Temple and Schur bounds for Cu₃Cr₂ as an open chain of 5

Sites 1, 3, 5 are Cu²⁺ (s = 1/2); sites 2, 4 are Cr³⁺ (s = 3/2). H = Σ J Sᵢ·Sⱼ over 4 bonds (model values, cm⁻¹):
J = 22 on 4–5
J = 20 on 1–2, 3–4
J = 16 on 2–3
Bound E(S), the lowest energy of total spin S, and find the ground state's spin.

Bounds are rounded outwards (lower ones down, upper ones up), and the squared elements w and the terms of Schur's sum are rounded up. Errors and differences come from the printed numbers.

With S(…) summing spins, H is H₀ = 20 S₁·S₂ + 22 S₄·S₅ + 16 S(1,2,4,5)·S₃ plus V = −16 S₁·S₃ + 4 S₃·S₄ − 16 S₃·S₅. If S(1,2), S(4,5) and S(1,2,4,5) have spins a, b and c, H₀ has Kambe's levels ε = 10 a(a+1) + 11 b(b+1) − 8 c(c+1) + 8 S(S+1) − 100.5. Piece by piece,
  −16 S₁·S₃ ≥ −16×(1/2)×(1/2) = −4
  4 S₃·S₄ ≥ −4×(1/2)×(3/2 + 1) = −5
  −16 S₃·S₅ ≥ −16×(1/2)×(1/2) = −4
So V ≥ −4 − 5 − 4 = −13.

By Weyl, a sector's nth level is at least its nth ε − 13; ρ is this bound for n = 2. Its first Kambe state has ⟨H⟩ = η ≥ E, where each bond of V adds J × projection factors × the dot product of the groups it joins. V's squared elements w to other states follow from 6j symbols, and only nonzero ones are listed. Temple gives E ≥ η − Σw/(ρ − η) if η < ρ. The Schur complement gives E ≥ L if L < ρ and Σ w/(ε − 13 − L) ≤ η − L.

S = 3/2, 8 multiplets: (a, b, c) = (1, 1, 2) at ε = −76.5, (1, 1, 1) at −44.5, (2, 1, 2) at −36.5, (1, 2, 2) at −32.5, …
  η = −76.5 − 16×(−1/8)×(−3/2) + 4×(5/8)×(−3/2) − 16×(−1/8)×(−3/2) = −86.25, and ρ = −57.5.
  To (1, 1, 1) at −44.5: w = (−16 + 5×4 + 16)²×5/256 = 7.8125
  To (2, 1, 2) at −36.5: w = 16²×9/256 = 9
  To (1, 2, 2) at −32.5: w = (4 + 16)²×9/256 < 14.07
  To (2, 1, 1) at −4.5: w = 16²×1/256 = 1
  To (1, 2, 1) at −0.5: w = (4 + 16)²×1/256 = 1.5625
  Temple: E ≥ −86.25 − 33.445/28.75 ≥ −87.414.
  Schur: L = −87.127 works, as 7.8125/29.627 + 9/37.627 + 14.07/41.627 + 1/69.627 + 1.5625/73.627 ≤ 0.2637 + 0.2392 + 0.3381 + 0.0144 + 0.0213 = 0.8767 ≤ 0.877.

S = 1/2, 6 multiplets: (a, b, c) = (1, 1, 1) at ε = −68.5, (1, 1, 0) at −52.5, (2, 1, 1) at −28.5, (1, 2, 1) at −24.5, …
  η = −68.5 − 16×(−1/8)×(−1) + 4×(5/8)×(−1) − 16×(−1/8)×(−1) = −75, and ρ = −65.5.
  To (1, 1, 0) at −52.5: w = (−16 + 5×4 + 16)²×1/32 = 12.5
  To (2, 1, 1) at −28.5: w = 16²×5/64 = 20
  To (1, 2, 1) at −24.5: w = (4 + 16)²×5/64 = 31.25
  Temple: E ≥ −75 − 63.75/9.5 ≥ −81.711, worse than Weyl's −81.5.
  Schur: L = −77.392 works, as 12.5/11.892 + 20/35.892 + 31.25/39.892 ≤ 1.0512 + 0.5573 + 0.7834 = 2.3919 ≤ 2.392.

Diagonalization certifies −86.84992 ≤ E(3/2) ≤ −86.84991. Errors from that upper end, relative to η − E ≈ −86.25 + 86.84991 = 0.59991, with Schur and Ritz keeping the lowest Kambe states exactly:
  Weyl: ≥ −89.5 (442%)
  Temple: ≥ −87.414 (94%)
  1 state: ≥ −87.127 (46%), ≤ −86.25 (100%)
  2 states: ≥ −87.018 (28%), ≤ −86.422 (71%)
  3 states: ≥ −86.917 (11%), ≤ −86.646 (34%)
  5 states: ≥ −86.8516 (0.28%), ≤ −86.835 (2.5%)
  7 states: ≥ −86.84992 (<0.01%), ≤ −86.84985 (0.010%)
Second-order perturbation theory, −86.25 − 7.8125/32 − 9/40 − 14.07/44 − 1/72 − 1.5625/76 ≈ −87.073, is too low by 37% of η − E.

For other spins Weyl gives E(5/2) ≥ −57.5 from (2, 1, 3), E(7/2) ≥ −21.5 from (2, 2, 4), E(9/2) ≥ 50.5 from (2, 2, 4). So S = 3/2 is lowest, by between −77.392 + 86.84991 = 9.45791 and −75 + 86.84992 = 11.84992 cm⁻¹.